Temple and Schur bounds for Fe₅ as a triangular bipyramid

All 5 sites are Fe³⁺ (s = 5/2). H = Σ J Sᵢ·Sⱼ over 9 bonds (model values, cm⁻¹):
J = 45 on 2–4
J = 40 on 1–4, 1–5, 2–5, 3–4, 3–5
J = 25 on 1–2, 1–3
J = 20 on 2–3
Bound E(S), the lowest energy of total spin S, and find the ground state's spin.

Bounds are rounded outwards (lower ones down, upper ones up), and the squared elements w and the terms of Schur's sum are rounded up. Errors and differences come from the printed numbers.

With S(…) summing spins, H is H₀ = 20 S₂·S₃ + 25 S₁·S(2,3) + 40 S(1,2,3)·S(4,5) plus V = 5 S₂·S₄. If S(2,3), S(1,2,3) and S(4,5) have spins a, b and c, H₀ has Kambe's levels ε = −2.5 a(a+1) − 7.5 b(b+1) − 20 c(c+1) + 20 S(S+1) − 284.375. Also 5 S₂·S₄ ≥ −5×(5/2)×(5/2 + 1) = −43.75.

By Weyl, a sector's nth level is at least its nth ε − 43.75; ρ is this bound for n = 2. Its first Kambe state has ⟨H⟩ = η ≥ E, where each bond of V adds J × projection factors × the dot product of the groups it joins. V's squared elements w to other states follow from 6j symbols, and only nonzero ones are listed. Temple gives E ≥ η − Σw/(ρ − η) if η < ρ. The Schur complement gives E ≥ L if L < ρ and Σ w/(ε − 43.75 − L) ≤ η − L.

S = 5/2, 111 multiplets: (a, b, c) = (5, 15/2, 5) at ε = −1262.5, (5, 13/2, 5) at −1150, (4, 13/2, 5) at −1125, (5, 11/2, 5) at −1052.5, …
  η = −1262.5 + 5×(1/3)×(1/2)×(−85/2) = −15575/12, between −1297.9167 and −1297.9166, and ρ = −1193.75.
  To (5, 13/2, 5) at −1150: w = 5²×25/126 < 4.961
  To (4, 13/2, 5) at −1125: w = 5²×25/42 < 14.89
  To (5, 13/2, 4) at −950: w = 5²×25/42 < 14.89
  To (4, 13/2, 4) at −925: w = 5²×25/14 < 44.65
  Temple: E ≥ −1297.9167 − 79.391/104.1666 ≥ −1298.679.
  Schur: L = −1298.264 works, as 4.961/104.514 + 14.89/129.514 + 14.89/304.514 + 44.65/329.514 ≤ 0.0475 + 0.115 + 0.0489 + 0.1356 = 0.347 ≤ 0.3473.

S = 3/2, 84 multiplets: (a, b, c) = (5, 13/2, 5) at ε = −1250, (4, 13/2, 5) at −1225, (5, 11/2, 5) at −1152.5, (4, 11/2, 5) at −1127.5, …
  η = −1250 + 5×(14/39)×(1/2)×(−75/2) = −33375/26, between −1283.6539 and −1283.6538, and ρ = −1268.75.
  To (4, 13/2, 5) at −1225: w = 5²×1875/2704 < 17.34
  To (5, 11/2, 5) at −1152.5: w = 5²×675/2704 < 6.241
  To (4, 11/2, 5) at −1127.5: w = 5²×525/1352 < 9.708
  To (5, 11/2, 4) at −952.5: w = 5²×225/208 < 27.05
  To (4, 11/2, 4) at −927.5: w = 5²×175/104 < 42.07
  Temple: E ≥ −1283.6539 − 102.409/14.9038 ≥ −1290.526.
  Schur: L = −1285.098 works, as 17.34/16.348 + 6.241/88.848 + 9.708/113.848 + 27.05/288.848 + 42.07/313.848 ≤ 1.0607 + 0.0703 + 0.0853 + 0.0937 + 0.1341 = 1.4441 ≤ 1.4441.

Diagonalization certifies −1298.22588 ≤ E(5/2) ≤ −1298.22587. Errors from that upper end, relative to η − E ≈ −1297.9166 + 1298.22587 = 0.30927, with Schur and Ritz keeping the lowest Kambe states exactly:
  Weyl: ≥ −1306.25 (2595%)
  Temple: ≥ −1298.679 (147%)
  1 state: ≥ −1298.264 (12%), ≤ −1297.9166 (100%)
  2 states: ≥ −1298.253 (8.8%), ≤ −1297.959 (86%)
  3 states: ≥ −1298.238 (3.9%), ≤ −1298.057 (55%)
  5 states: ≥ −1298.238 (3.9%), ≤ −1298.057 (55%)
  9 states: ≥ −1298.2334 (2.4%), ≤ −1298.102 (40%)
  16 states: ≥ −1298.22592 (0.016%), ≤ −1298.22535 (0.17%)
Second-order perturbation theory, −1297.9166 − 4.961/112.5 − 14.89/137.5 − 14.89/312.5 − 44.65/337.5 ≈ −1298.249, is too low by 7.5% of η − E.

For other spins Weyl gives E(1/2) ≥ −1256.25 from (5, 11/2, 5), E(7/2) ≥ −1166.25 from (5, 15/2, 5), E(9/2) ≥ −986.25 from (5, 15/2, 5), and no less for the rest. So S = 5/2 is lowest, by between −1285.098 + 1298.22587 = 13.12787 and −1283.6538 + 1298.22588 = 14.57208 cm⁻¹.